The π population of C5 in divinylborane from density matrices under an energy cap

Divinylborane, C₄H₇B, is the planar all-trans zigzag CH₂–CH–BH–CH–CH₂, numbered 1 to 5 in that order. Its chain bonds lie in the yz plane at ±30° to +y, with the even atoms towards +z, and all its angles are 120°. Its bonds, and their symmetric copies, are C1–C2 = 1.35, C2–B3 = 1.55, C–H = 1.09 and B–H = 1.19 Å. Ĥ is the Coulomb Hamiltonian of 4 π electrons (32 more are frozen) in 5 orbitals: π₁² π₂² of Hartree–Fock (RHF) in cc-pVDZ, and the 3 virtual π combinations closest to the STO-3G space. Its rounded integrals define a finite-basis problem, not the continuum one. Energies are in mEh, with totals counted from E(RHF) = −180.202 Eh. The Fock levels are π₁ −396 (25% each on C2 and C4), π₂ −359, π₃ 155 (48% on B3), π₄ 296 (26% each on C2 and C4) and π₅ 423 (41% on B3). Percentages are uncertified weights of orbitals on atoms and, below, of vectors in excitations i → a of the RHF determinant (only the largest are listed).

ψ is the lowest of 28 ¹A₁ states (in C₂v), and A is the π population of C5, the number of electrons in its atomic orbital, averaged over its C₂v images. Operators are projected on these states. Atomic orbitals are the valence STO-3G functions, projected on the active orbitals and Löwdin-orthogonalized. Enclose ⟨A⟩ in ψ by semidefinite programs over the 106 elements of the one- and two-electron density matrices, given the electron number N, the spin S and an upper bound U on the energy. Bounds are rounded outwards. Widths are taken from the printed bounds; other table entries, intermediate steps and diagnostics use unrounded values.

The one-electron matrix of A has the rounded eigenvalues 0 (×3), 0.5 (×2). Filling the unrounded ones from either end with 2 pairs gives A₋ = 0 ≤ A ≤ A₊ = 2. Shell by shell, RHF gives 2×0.1961 (π₁) + 2×0.2549 (π₂) ≈ 0.902. Every state has ⟨O†O⟩ ≥ 0 for O ~ aa (D), a†a† (Q) and a†a (G), and ⟨O†O + OO†⟩ ≥ 0 for aaa (T1) and a†aa (T2). For O ~ a†a that keep its spin and spatial symmetry, the eigenstate ψ also obeys 4 Brillouin equations ⟨[Ĥ, O]⟩ = 0 (B) and, being the lowest, stability, ⟨[O†, [Ĥ, O]]⟩ ≥ 0 (St). So ⟨A⟩ lies between the extremes of A over all density matrices that pass these tests and have ⟨Ĥ⟩ ≤ U; no gap is needed. With U = −49.17, from full CI, verified dual solutions give these intervals, whose widths are in units of 0.0222, the distance from RHF's 0.9021 to the uncertified true 0.9243:
conditions | largest block | seconds | energy ≥ | ⟨A⟩ | width
D and occupations ≤ 2 | 9 | 0.21 | −586 | [0.02, 1.99] | 89
DQ | 9 | 0.21 | −63 | [0.79, 1.06] | 12
DQG | 13 | 0.36 | −49.65 | [0.898, 0.949] | 2.3
DQG + B | 13 | 0.37 | −49.65 | [0.9188, 0.9277] | 0.40
DQG + T1 + T2 | 63 | 2.1 | −49.179 | [0.9209, 0.9278] | 0.31
DQG + T1 + T2 + B | 63 | 2.1 | −49.179 | [0.9237, 0.9249] | 0.054

B removes 83% of the DQG width. It cannot raise the energy bound, since the relaxed set is closed under orbital rotations. T1 and T2 take the distance from that bound to U from 0.48 to 0.009, for which a square-root law predicts a width of 0.051×√(0.009/0.48) ≈ 0.0070; it is 0.0069. Keeping occupations between 0 and 2, DQG + B gives [0.892, 0.935] without D, [0.9177, 0.9277] without Q and [0.893, 0.967] without G.

On states of this N and S, with the squares O†O sorted by O's spin, the DQG certificates read, with rounded multipliers, A − 0.898 ⪰ 0.0267(U − Ĥ) + squares, whose mean in ψ includes 55% from singlet G, 22% from singlet D and 13% from triplet G; and 0.949 − A ⪰ 0.0265(U − Ĥ) + squares, whose mean in ψ includes 56% from singlet G, 25% from singlet D and 11% from triplet G. DQG's extreme one-electron density matrices (uncertified) differ most in:
element | of A | at the minimum | in ψ | at the maximum
π₁–π₃ | 0.21 | −0.006 | 0.027 | 0.046
π₂–π₄ | 0.25 | −0.009 | 0.009 | 0.037
π₁–π₅ | 0.124 | −0.009 | 0.001 | 0.008
π₃ | 0.226 | 0.051 | 0.052 | 0.055
The minimum has |⟨[Ĥ, O]⟩| = 35 for the rotation of π₂ into π₄, and a violated doublet T2 condition, led by a†(π₂) a(π₁) a(π₃). The maximum has |⟨[Ĥ, O]⟩| = 35 for the rotation of π₂ into π₄, and a violated doublet T2 condition, led by a†(π₂) a(π₁) a(π₃).

Looser caps give these intervals, beside the extremes over genuine states under the same cap:
cap U | all ¹A₁ states (uncertified) | DQG | DQG + B | DQG + B + St
none | – | [A₋, A₊] | [0.15, 1.59] | [0.43, 1.28]
0 (RHF) | [0.66, 1.18] | [0.66, 1.18] | [0.86, 0.98] | [0.86, 0.98]
−47.6 (CISD) | [0.878, 0.970] | [0.87, 0.98] | [0.913, 0.933] | [0.913, 0.933]
−49.17 (full CI) | [0.9210, 0.9277] | [0.898, 0.949] | [0.9188, 0.9277] | [0.9188, 0.9277]

Under the RHF and CISD caps, DQG + B gives a narrower interval than perfect knowledge of which density matrices belong to states would. With no cap, B and St leave 42% of DQG's interval, and B alone 72%. The RHF value, 0.90212, is first excluded by DQG + B, and DQG + T1 + T2 + B proves that correlation in this space raises ⟨A⟩ by 0.0215 to 0.0228.